Temple's inequality by Wick ordering in two dimensions

(a) A particle in two dimensions has H = −∇² + V with V = x⁴ − x³y/2 + 2y⁴ + y² (ħ²/2m = 1). E₀ is its lowest energy. Enclose E₀ from the mean and variance of H in a Gaussian.
(b) As in (a), with V = x⁴ − x³y/2 + 2y⁴ + x² + y².
(c) As in (a), with V = x⁴ − x³y/2 + 2y⁴ + 4x² + y².

Bounds are rounded outwards (lower ones down, upper ones up), and energy variances are rounded up. Gaps and percentages come from the rounded numbers as printed.

(a) The ground state is unchanged by every reversal of coordinates that keeps V; let E₁ be the next such level. With V₀ = 9x²/4 + 9y²/4,
  V − V₀ = (x² − xy/4 − y²/4 − 9/8)² + (31/16)(−xy/31 + y² − 29/62)² + (27/62)(xy − 77/108)² − 1651/864
V₀'s first such excited state is the one that grows as x² times its Gaussian, at 3/2 + 3/2 + 3 + 3 = 9, so E₁ ≥ 9 − 1651/864 > 7 = ρ. If E₁ ≥ ρ, then (H − E₀)(H − ρ) ≥ 0, so a state of mean energy η < ρ and variance σ² gives Temple's bounds η − σ²/(ρ − η) ≤ E₀ ≤ η.

If a Gaussian φ² gives x the variance α, the Wick powers :x²: = x² − α, :x³: = x³ − 3αx and :x⁴: = x⁴ − 6αx² + 3α² are orthogonal, with ⟨(:xⁿ:)²⟩ = n!αⁿ. Mixed powers are their products. In them, the constant term of Hφ/φ is η and the rest gives σ².

Take φ = e^(−x² − y²), with variances (1/4, 1/4). Then
  Hφ/φ = x⁴ − x³y/2 + 2y⁴ − 4x² − 3y² + 4
    = :x⁴: − (1/2):x³y: + 2:y⁴: − (5/2):x²: − (3/8):xy: + 45/16
  σ² = (3/32) + (1/2)²(3/128) + 2²(3/32) + (5/2)²(1/8) + (3/8)²(1/16) ≤ 1.27
with 62% of that from :x²:. So η = 45/16 and E₀ ≥ 45/16 − 1.27/(7 − 45/16) = 67247/26800 > 2.509.

Take φ = e^(−3x²/4 − y²), with variances (1/3, 1/4). Then
  Hφ/φ = x⁴ − x³y/2 + 2y⁴ − 9x²/4 − 3y² + 7/2
    = :x⁴: − (1/2):x³y: + 2:y⁴: − (1/4):x²: − (1/2):xy: + 65/24
  σ² = (8/27) + (1/2)²(1/18) + 2²(3/32) + (1/4)²(2/9) + (1/2)²(1/12) ≤ 0.72
with 52% of that from :y⁴:. So η = 65/24 and E₀ ≥ 65/24 − 0.72/(7 − 65/24) > 2.540.

So 2.540 ≤ E₀ ≤ 2.709, a gap of 6.3% of the zero-point energy. Numerically (uncertified) E₀ ≈ 2.6638. On the same scale the lower bounds 2.509 and 2.540 miss it by 5.8% and 4.6%, and the upper bounds 2.813 and 2.709 by 5.6% and 1.7%.

(b) With V₀ = 9x²/4 + 9y²/4,
  V − V₀ = (x² − xy/4 − y²/4 − 5/8)² + (31/16)(−xy/31 + y² − 25/62)² + (27/62)(xy − 5/12)² − 25/32
V₀'s first such excited state is the one that grows as x² times its Gaussian, at 3/2 + 3/2 + 3 + 3 = 9, so E₁ ≥ 9 − 25/32 > 41/5 = ρ.

Take φ = e^(−x² − y²), with variances (1/4, 1/4). Then
  Hφ/φ = x⁴ − x³y/2 + 2y⁴ − 3x² − 3y² + 4
    = :x⁴: − (1/2):x³y: + 2:y⁴: − (3/2):x²: − (3/8):xy: + 49/16
  σ² = (3/32) + (1/2)²(3/128) + 2²(3/32) + (3/2)²(1/8) + (3/8)²(1/16) ≤ 0.765
with 49% of that from :y⁴:. So η = 49/16 and E₀ ≥ 49/16 − 0.765/(41/5 − 49/16) = 31933/10960 > 2.913.

Take φ = e^(−7x²/8 − y²), with variances (2/7, 1/4). Then
  Hφ/φ = x⁴ − x³y/2 + 2y⁴ − 33x²/16 − 3y² + 15/4
    = :x⁴: − (1/2):x³y: + 2:y⁴: − (39/112):x²: − (3/7):xy: + 297/98
  σ² = (384/2401) + (1/2)²(12/343) + 2²(3/32) + (39/112)²(8/49) + (3/7)²(1/14) ≤ 0.577
with 65% of that from :y⁴:. So η = 297/98 and E₀ ≥ 297/98 − 0.577/(41/5 − 297/98) > 2.918.

So 2.918 ≤ E₀ ≤ 3.031, a gap of 3.8% of the zero-point energy. Numerically (uncertified) E₀ ≈ 2.9974. On the same scale the lower bounds 2.913 and 2.918 miss it by 2.8% and 2.6%, and the upper bounds 3.063 and 3.031 by 2.2% and 1.1%.

(c) With V₀ = 4x² + 4y²,
  V − V₀ = (x² − xy/4 − y²/2)² + (7/4)(−xy/14 + y² − 6/7)² + (13/14)(xy − 3/26)² − 135/104
V₀'s first such excited state is the one that grows as x² times its Gaussian, at 2 + 2 + 4 + 4 = 12, so E₁ ≥ 12 − 135/104 > 107/10 = ρ.

Take φ = e^(−x² − y²), with variances (1/4, 1/4). Then
  Hφ/φ = x⁴ − x³y/2 + 2y⁴ − 3y² + 4
    = :x⁴: − (1/2):x³y: + 2:y⁴: + (3/2):x²: − (3/8):xy: + 61/16
  σ² = (3/32) + (1/2)²(3/128) + 2²(3/32) + (3/2)²(1/8) + (3/8)²(1/16) ≤ 0.765
with 49% of that from :y⁴:. So η = 61/16 and E₀ ≥ 61/16 − 0.765/(107/10 − 61/16) > 3.701.

Take φ = e^(−9x²/8 − y²), with variances (2/9, 1/4). Then
  Hφ/φ = x⁴ − x³y/2 + 2y⁴ − 17x²/16 − 3y² + 17/4
    = :x⁴: − (1/2):x³y: + 2:y⁴: + (13/48):x²: − (1/3):xy: + 409/108
  σ² = (128/2187) + (1/2)²(4/243) + 2²(3/32) + (13/48)²(8/81) + (1/3)²(1/18) ≤ 0.452
with 83% of that from :y⁴:. So η = 409/108 and E₀ ≥ 409/108 − 0.452/(107/10 − 409/108) > 3.721.

So 3.721 ≤ E₀ ≤ 3.788, a gap of 1.8% of the zero-point energy. Numerically (uncertified) E₀ ≈ 3.7655. On the same scale the lower bounds 3.701 and 3.721 miss it by 1.7% and 1.2%, and the upper bounds 3.813 and 3.788 by 1.3% and 0.60%.